Density-matrix bounds for nitrosomethane (CH₃NO) as the N–O bond stretches, (6e, 6o)

The model geometry is Cs, with these bond lengths in Å: C–N 1.44; N–O 1.21; C–H1, C–H2 1.09; C–H3 1.09. Angles: O–N–C 117°, H3–C–N 114°, H1–C–N 107°. Dihedrals: H1–C–N–O −123°, H3–C–N–O 0°. From there N–O is set to r = 1, 1.21, 1.5, 1.8, 2.1, 2.4 and 3 Å, the pieces moving rigidly. At each point H is the Coulomb Hamiltonian of 6 electrons in the 6 natural orbitals of a ¹A′ CASSCF/cc-pVDZ solution, with 9 inner orbitals (7 a′, 2 a″) kept full. This finite model is defined by its integrals in double precision, and its lower bounds say nothing about the continuum.

Orbitals at 1.21 Å (Cs labels; main atomic weights):
1 (a′): σ(N–O); O 2p 45%, N 2s 39%
2 (a′): σ(C–H3); C 2p 42%, H3 1s 35%
3 (a′): σ(N–O); N 2p 56%, N 2s 17%
4 (a″): π*(N–O); N 2p 54%, O 2p 29%, non-valence 16%
5 (a′): σ*(C–H3); H3 1s 48%, C 2p 25%
6 (a′): σ*(N–O); N 2p 33%, O 2p 28%, N 2s 12%

E(r) is H's lowest singlet eigenvalue, in millihartree (mEh) from −168.841 hartree. The correlation energy will mean its depth below the restricted Hartree–Fock solution of H that is reached from Φ, the closed-shell determinant of these orbitals with most weight in that state. How do the lower bounds hold up along this path, and do MP2 or coupled cluster fall below them?

Energy bounds are rounded outwards (lower ones down, upper ones up), and MP2, CCSD and CCSD(T) energies towards E. The bounds' gaps, and the percentages that follow, come from the printed numbers, and are rounded up where marked ≤.

⟨H⟩ is linear in the one- and two-electron density matrices (the moments), so its minimum under conditions that every state obeys is a lower bound, here certified in interval arithmetic. The minimizing moments are called the optimum. With annihilators a, occupations n = a†a and their total N, ⟨B†B⟩ ≥ 0 for any linear combination B of monomials aa (D), a†a† (Q) or a†a (G). For aaa (T1) or a†aa (T2), the three-electron terms cancel in ⟨B†B + BB†⟩ ≥ 0. The moments are spin-invariant, and obey the sum rules ⟨X(N − 6)⟩ = ⟨XS_z⟩ = 0 for X = 1 or a†a.

Full CI gives the trial state Ψ (¹A′), which is numerically exact, so the gaps below are the lower bounds' own slack.
r | natural occupations | weight of Φ | correlation energy | E ≤
1 Å | 2.00 1.99 1.98 0.02 0.01 0.01 | 0.98 | 37.2 | 46.397
1.21 Å | 1.99 1.98 1.98 0.02 0.02 0.02 | 0.97 | 47.3 | −47.731
1.5 Å | 1.98 1.98 1.94 0.06 0.03 0.02 | 0.95 | 70.2 | 36.781
1.8 Å | 1.98 1.96 1.89 0.11 0.04 0.02 | 0.92 | 83.3 | 125.828
2.1 Å | 1.98 1.95 1.95 0.05 0.05 0.02 | 0.94 | 63.2 | 174.511
2.4 Å | 1.98 1.97 1.95 0.05 0.02 0.02 | 0.96 | 52.9 | 196.331
3 Å | 1.99 1.98 1.95 0.05 0.02 0.01 | 0.96 | 49.5 | 211.022

Lower bounds, with each gap as a share of the correlation energy:
r | DQ | DQG | DQG+T1 | DQG+T1+T2
1 Å | 22.9 (63%) | 46.016 (1.0%) | 46.329 (0.18%) | 46.395 (≤ 0.0054%)
1.21 Å | −81.0 (70%) | −48.391 (1.4%) | −47.857 (0.27%) | −47.734 (0.0063%)
1.5 Å | −6.6 (62%) | 35.373 (2.0%) | 36.515 (0.38%) | 36.774 (0.010%)
1.8 Å | 34.0 (110%) | 123.72 (2.5%) | 125.535 (0.35%) | 125.817 (0.013%)
2.1 Å | 53.9 (191%) | 171.48 (4.8%) | 173.970 (0.86%) | 174.501 (0.016%)
2.4 Å | 118.1 (148%) | 194.08 (4.3%) | 196.089 (0.46%) | 196.324 (0.013%)
3 Å | 157.2 (109%) | 209.374 (3.3%) | 210.859 (0.33%) | 211.015 (0.014%)
mean seconds | 0.03 | 0.05 | 0.1 | 0.5

Next is the DQG optimum, uncertified. An eigenvalue is the least value of a condition's mean square over B with coefficients of norm 1 (– if above −10⁻⁵).
r | DQG gap | largest difference from Ψ's occupations | T1 eigenvalue | T2 eigenvalue | gap closed by T1
1 Å | 0.381 | 0.0004 | −0.00093 | −0.0053 | 82%
1.21 Å | 0.660 | 0.0007 | −0.0012 | −0.0041 | 81%
1.5 Å | 1.408 | 0.0025 | −0.0033 | −0.0042 | 81%
1.8 Å | 2.108 | 0.0049 | −0.0040 | −0.0081 | 86%
2.1 Å | 3.031 | 0.0072 | −0.0092 | −0.020 | 82%
2.4 Å | 2.251 | 0.0037 | −0.0075 | −0.013 | 89%
3 Å | 1.648 | 0.0024 | −0.0049 | −0.0076 | 90%

At 1.21 Å, Ψ has the leading weights |222000⟩ 0.975, |202020⟩ 0.0052, |220200⟩ 0.0041 (digits are occupations of that point's natural orbitals, in order). The DQG optimum violates T1, for example on orbitals 1 [σ(N–O)], 4 [π*(N–O)], 5 [σ*(C–H3)] and 6 [σ*(N–O)]. Take B₁ = a₅↑a₄↓a₁↑ and B₂ = a₆↑a₄↓a₁↑ (braces are anticommutators).
rounded mean of | Ψ | DQG
{B₁†, B₁} = n₁↑n₄↓n₅↑ + (1−n₁↑)(1−n₄↓)(1−n₅↑) = 1 − n₁↑ − n₄↓ − n₅↑ + n₁↑n₄↓ + n₁↑n₅↑ + n₄↓n₅↑ | 0.0038 | 0.0049
{B₂†, B₂} = n₁↑n₄↓n₆↑ + (1−n₁↑)(1−n₄↓)(1−n₆↑) | 0.0006 | −0.0001
{B₁†, B₂} = [n₁↑n₄↓ − (1−n₁↑)(1−n₄↓)]a†₅↑a₆↑ = −(1 − n₁↑ − n₄↓)a†₅↑a₆↑ | 0.0015 | 0.0014
The last column's −0.0001 for B₂ is already impossible, and the cross term makes it worse. For B = B₁ − 3B₂, ⟨B†B + BB†⟩ = 0.0049 − 9×0.0001 − 6×0.0014 = −0.0044, against 0.0002 in Ψ. Alone, this 2×2 block gives E ≥ −48.340, closing 7.7% of the gap.

That optimum also violates T2, for example on orbitals 1, 3 [σ(N–O)] and 6 [σ*(N–O)]. Take B₁ = a†₃↓a₆↓a₁↑ and B₂ = a†₁↓a₆↓a₁↑.
rounded mean of | Ψ | DQG
{B₁†, B₁} = n₁↑(1−n₃↓)n₆↓ + (1−n₁↑)n₃↓(1−n₆↓) = n₃↓ − n₁↑n₃↓ + n₁↑n₆↓ − n₃↓n₆↓ | 0.0031 | 0.0024
{B₂†, B₂} = n₁↑(1−n₁↓)n₆↓ + (1−n₁↑)n₁↓(1−n₆↓) | 0.0029 | 0.0015
{B₁†, B₂} = −[n₁↑n₆↓ − (1−n₁↑)(1−n₆↓)]a†₁↓a₃↓ = (1 − n₁↑ − n₆↓)a†₁↓a₃↓ | −0.0023 | −0.0023
In the last column the cross term's size exceeds the Cauchy–Schwarz limit √(0.0024×0.0015) = 0.0019. For B = B₁ + B₂, ⟨B†B + BB†⟩ = 0.0024 + 0.0015 − 2×0.0023 = −0.0007, against 0.0014 in Ψ. Alone, this 2×2 block gives E ≥ −48.384, closing 1.1% of the gap.

At 2.1 Å, where the DQG gap is largest in mEh, Ψ has the leading weights |222000⟩ 0.943, |220200⟩ 0.016, |202020⟩ 0.015. The DQG optimum violates T2, for example on orbitals 2 [on N], 3 [σ(N–O)] and 4 [σ*(N–O)]. Take B₁ = a†₄↑a₃↑a₂↑ and B₂ = a†₂↓a₄↓a₂↑.
rounded mean of | Ψ | DQG
{B₁†, B₁} = n₂↑n₃↑(1−n₄↑) + (1−n₂↑)(1−n₃↑)n₄↑ = n₄↑ + n₂↑n₃↑ − n₂↑n₄↑ − n₃↑n₄↑ | 0.952 | 0.970
{B₂†, B₂} = n₂↑(1−n₂↓)n₄↓ + (1−n₂↑)n₂↓(1−n₄↓) | 0.006 | 0.000
{B₁†, B₂} = −[n₂↑ + (1−n₂↑)]a†₂↓a†₃↑a₄↓a₄↑ = −a†₂↓a†₃↑a₄↓a₄↑ | 0.056 | 0.060
In the last column B₂ has a mean square of about zero, which by Cauchy–Schwarz leaves no room for such a cross term. For B = B₁ − 11B₂, ⟨B†B + BB†⟩ = 0.970 + 121×0.000 − 22×0.060 = −0.350, against 0.446 in Ψ. Alone, this 2×2 block gives E ≥ 171.92, closing 15% of the gap.

That optimum also violates T1, for example on orbitals 2 [on N], 3 [σ(N–O)], 4 [σ*(N–O)] and 5 [N 2p]. Take B₁ = a₅↑a₄↓a₄↑ and B₂ = a₅↑a₃↑a₂↓.
rounded mean of | Ψ | DQG
{B₁†, B₁} = n₄↑n₄↓n₅↑ + (1−n₄↑)(1−n₄↓)(1−n₅↑) = 1 − n₄↑ − n₄↓ − n₅↑ + n₄↑n₄↓ + n₄↑n₅↑ + n₄↓n₅↑ | 0.952 | 0.973
{B₂†, B₂} = n₂↓n₃↑n₅↑ + (1−n₂↓)(1−n₃↑)(1−n₅↑) | 0.006 | 0.000
{B₁†, B₂} = [n₅↑ + (1−n₅↑)]a†₄↑a†₄↓a₃↑a₂↓ = a†₄↑a†₄↓a₃↑a₂↓ | −0.056 | −0.060
In the last column B₂ has a mean square of about zero, which by Cauchy–Schwarz leaves no room for such a cross term. For B = B₁ + 11B₂, ⟨B†B + BB†⟩ = 0.973 + 121×0.000 − 22×0.060 = −0.347, against 0.446 in Ψ. Alone, this 2×2 block gives E ≥ 171.85, closing 12% of the gap.

At 3 Å, Ψ has the leading weights |222000⟩ 0.959, |220200⟩ 0.023, |112020⟩ 0.0028. The DQG optimum violates T2, for example on orbitals 1, 2 [σ(C–H3)], 3 [on N] and 4 [N 2p]. Take B₁ = a†₂↓a₄↑a₃↑ and B₂ = a†₁↓a₄↑a₃↑.
rounded mean of | Ψ | DQG
{B₁†, B₁} = (1−n₂↓)n₃↑n₄↑ + n₂↓(1−n₃↑)(1−n₄↑) = n₂↓ − n₂↓n₃↑ − n₂↓n₄↑ + n₃↑n₄↑ | 0.0026 | 0.0023
{B₂†, B₂} = (1−n₁↓)n₃↑n₄↑ + n₁↓(1−n₃↑)(1−n₄↑) | 0.0013 | −0.0002
{B₁†, B₂} = −[n₃↑n₄↑ − (1−n₃↑)(1−n₄↑)]a†₁↓a₂↓ = (1 − n₃↑ − n₄↑)a†₁↓a₂↓ | 0.0017 | 0.0022
The last column's −0.0002 for B₂ is already impossible, and the cross term makes it worse. For B = B₁ − B₂, ⟨B†B + BB†⟩ = 0.0023 − 0.0002 − 2×0.0022 = −0.0023, against 0.0005 in Ψ. Alone, this 2×2 block, the better of two tried, gives E ≥ 209.399, closing 1.5% of the gap.

MP2, CCSD (iterated from the CISD amplitudes) and CCSD(T) are floating-point values for the same H, on the restricted Hartree–Fock solution that Φ relaxes to.
r | HOMO–LUMO gap (hartree) | MP2 | CCSD | CCSD(T)
1 Å | 1.13 | 58.3 | 46.428 | 46.404
1.21 Å | 1.02 | −31.7 | −47.678 | −47.719
1.5 Å | 0.83 | 63.8 | 36.857 | 36.794
1.8 Å | 0.68 | 160.2 | 125.923 | 125.855
2.1 Å | 0.65 | 199.6 | 174.73 | 174.617
2.4 Å | 0.62 | 217.6 | 196.487 | 196.406
3 Å | 0.61 | 231.0 | 211.161 | 211.082
All the values shown lie above the upper bounds, and so above E.

One point's lower bound and another's upper bound enclose E(3 Å) − E(1.21 Å), which the trial energies put at 258.753.
conditions | at least | at most | width over that
DQG | 209.374 − (−47.731) = 257.105 | 211.022 − (−48.391) = 259.413 | 0.89%
DQG+T1 | 210.859 − (−47.731) = 258.59 | 211.022 − (−47.857) = 258.879 | 0.11%
DQG+T1+T2 | 211.015 − (−47.731) = 258.746 | 211.022 − (−47.734) = 258.756 | 0.0039%
DQ proves that 1.21 Å is the lowest of these points in this orbital space.